The spin of four strongly repelling electrons on a seven-site cluster with 17 bonds

The seven sites have one orbital each, and the 17 bonds are 1–2–…–7, 1–3, 1–5, 1–6, 1–7, 2–6, 2–7, 3–5, 3–7, 4–6, 4–7 and 5–7. The Hamiltonian is H = −t Σ hᵢⱼ + U Σ nᵢ↑nᵢ↓, where hᵢⱼ = Σσ (c†ᵢσ cⱼσ + h.c.) hops along a bond. Here t = 1, so energies are in units of t.

This finite Hubbard model holds four electrons, and E(S) is its lowest energy with total spin S. Which spin does the ground state have at large U, and from which U on can that be proved?

Each U that suffices for the proof is rounded up, as are bounds marked ≤. Ratios come from the printed numbers.

The one-electron levels are −4.92271, −0.61803, 0, 0.43759, 1.24138, 1.61803 and 2.24374. The fully polarized state fills the lowest four, for an energy of −5.1032 at any U. Let T be the hopping, P project on states with no doubly occupied site, and Q = 1 − P. At U = ∞ only PTP is left.

S | multiplets in P | in Q | lowest of T | lowest of PTP
0 | 70 | 126 | −11.0815 | −6.7027
1 | 105 | 105 | −10.4635 | −6.7842
2 | 35 | 0 | −5.1032 | −5.1032

The triplet wins at U = ∞, and since that state feels no repulsion, its energy E* ≈ −6.7842 is an upper bound at every U. For another spin, let γ be the height of PTP above E*, and κ the depth of T below E*, so that Q(H − E*)Q ≥ U − κ. With B = QTP, the Schur complement shows that this spin lies above E* once U > κ + ‖B(PTP − E*)⁻¹B†‖, and more crudely once U > κ + ‖B‖²/γ. For S = 0 the crude value is about 4.2973 + 27.61/0.0815. Keeping all of QHQ gives the exact U at which the spin passes E*. Each value is rounded up and verified (0.06 s in all), and covers every larger U. S = 2 has no states in Q, and stays above E*.

S | κ | γ | ‖B‖² | U that suffices: crude | with the resolvent | with all of QHQ
0 | 4.2973 | 0.0815 | 27.61 | 344 | 330 | 322

So the ground state is a triplet for every U ≥ 322. The crude test asks for 1.07 times that, and the resolvent for 1.02 times. The triplet's own energy is lower at finite U, and an upper bound found at one U holds for all smaller U. Using it in place of E* extends the proof a step at a time.

from U | E(1) ≤ | first other spin to reach it | proved down to U
322 | −6.8525 | 0 | 173
173 | −6.9102 | 0 | 124
124 | −6.9585 | 0 | 99.1
99.1 | −7.0007 | 0 | 84.4
84.4 | −7.0367 | 0 | 74.7
74.7 | −7.0679 | 0 | 67.9
67.9 | −7.0947 | 0 | 63
63 | −7.1175 | 0 | 59.2

Together these prove S = 1 for all U ≥ 59.2, where we stop. Uncertified values of E(S) − E*, for the spins that depend on U, are:

U | S = 0 | S = 1
10 | −1.606 | −1.534
20 | −0.969 | −0.922
50 | −0.402 | −0.414
100 | −0.172 | −0.215
200 | −0.048 | −0.109
500 | 0.029 | −0.044
1000 | 0.055 | −0.022

Other electron numbers N < 7 go the same way.

N | E* | other S | κ | γ | ‖B‖² | U with the resolvent | with all of QHQ
2 | −8.1837 (S = 0) | 1 | −2.6430 | 2.6430 | 0.00 | 0 | 0
3 | −7.8520 (S = 1/2) | 3/2 | −2.3113 | 2.3113 | 0.00 | 0 | 0
5 | −5.4482 (S = 1/2) | 3/2 | 4.5777 | 0.0720 | 23.04 | 318 | 311
5 | the same | 5/2 | −1.5864 | 1.5864 | 0.00 | 0 | 0
6 | −3.0725 (S = 0) | 1 | 7.5714 | 0.0440 | 28.00 | 584 | 575
6 | the same | 2 | 5.7120 | 0.1668 | 20.00 | 116 | 110
6 | the same | 3 | −0.8288 | 0.8288 | 0.00 | 0 | 0